14 bosons in a double well with repulsion: bounds from sums of squares

14 bosons share two modes, with hopping 4 and on-site interaction U = 1. S_z is half the population difference, and a constant is dropped. On the 15 states of S = 7, with [S_x, S_y] = iS_z,
H = S_z² − 8 S_x.
Bound the lowest eigenvalue E.

Bounds are rounded outwards (lower ones down, upper ones up). Gaps and percentages come from the printed numbers, unless stated otherwise.

A coherent state along the unit vector n has ⟨S_x²⟩ = 45.5 n_x² + 3.5, so ⟨H⟩ = 45.5 n_z² − 56 n_x + 3.5. At n = (1, 0, 0), E ≤ −52.500. At the unrounded minimum the curvatures of ⟨H⟩/S are 8.000 and 21.00, so harmonic fluctuations would lower its −52.5000 by (√21.00 − √8.000)²/4, to −53.2693 (uncertified). With m the projection on the unrounded best n, the states m = 6 and 5 lie 14.5 and 28.0 above m = 7, and |⟨7|H|5⟩| ≈ 4.77. Mixing m ≥ 5 gives E ≤ −53.2901, m ≥ 3 gives E ≤ −53.3435 and m ≥ −1 gives E ≤ −53.3462.

Berezin–Lieb. H is an integral over coherent-state projectors, which resolve the identity, of a function found by S_x → 8 n_x and S_x² → 8·8.5 n_x² − 4. So E is at least that function's minimum on the sphere. The function is 68 n_z² − 64 n_x − 4. Adding 31.96 (n² − 1) and completing squares, E ≥ −4 − 31.96 − 32²/31.96 ≥ −68.001.

Real squares. Adding 0.53 times the Casimir S_x² + S_y² + S_z² = 56 gives H + 29.68 = 0.53 S_x² + 0.53 S_y² + 1.53 S_z² − 8 S_x. Completing each square, E ≥ −29.68 − 4²/0.53 ≥ −59.869. Equality would need the sharp values S_x ≈ 7.55, S_y = 0 and S_z = 0, against ΔS_y ΔS_z ≥ |⟨S_x⟩|/2 ≈ 3.775.

Complex squares are positive too, and bring in the commutators:
A = 0.513 S_x − 3.5595, A†A = 0.263169 S_x² − 3.652047 S_x + 12.67004025,
B = 1.513 S_z − 0.881 iS_y, B†B = 0.776161 S_y² + 2.289169 S_z² − 1.332953 S_x.
With 0.513 times the Casimir,
H + 28.728 = 0.513 S_x² + 0.513 S_y² + 1.513 S_z² − 8 S_x = A†A/0.513 + B†B/1.513 + r S_y² − 3.5595²/0.513,
where r = 0.513 − 0.881²/1.513 ≈ 5.3×10⁻⁶ > 0. So E ≥ −28.728 − 3.5595²/0.513 ≥ −53.426.

Diagonalization gives E ≤ −53.346224, which is about 0.846 below the best coherent state's −52.5000. Gaps are shares of that 0.846. The ground state's unrounded moments give ⟨A†A/0.513⟩ ≈ 0.071, ⟨B†B/1.513⟩ ≈ 0.0089 and ⟨r S_y²⟩ ≈ 3.0×10⁻⁵. The harmonic estimate is too high by 9.1%. The best sums of squares of polynomials of degree d in the spin give these bounds, beside the (uncertified) moments of their dual solutions. Each row has its own certificate, which isn't printed, so d = 1 can beat the rounded squares above.
d | operators | E ≥ | gap | ⟨S_x²⟩ | ⟨S_y²⟩ | ⟨S_z²⟩ | ⟨S_x⟩ | time
1 | 4 | −53.425870 | 9.4% | 48.03 | 5.95 | 2.02 | 6.93 | 20 ms
2 | 9 | −53.346228 | 0.00047% | 48.22 | 5.65 | 2.13 | 6.93 | 60 ms
exact | – | −53.346225 | – | 48.22 | 5.65 | 2.13 | 6.93 | –

For other spins, with the linear terms multiplied by S/7, the energy, that scale and each method's gap are below. The row S = 7 uses the figures above, and the others unrounded ones.
S | E ≤ | scale | Berezin–Lieb | real squares | d = 1 | d = 2
7/2 | −12.662 | 0.412 | 1840% | 779% | 19% | ≤0.01%
7 | −53.346 | 0.846 | 1732% | 771% | 9.4% | 0.00047%
14 | −218.713 | 1.71 | 1681% | 768% | 4.6% | ≤0.01%
28 | −885.446 | 3.45 | 1655% | 766% | 2.3% | ≤0.01%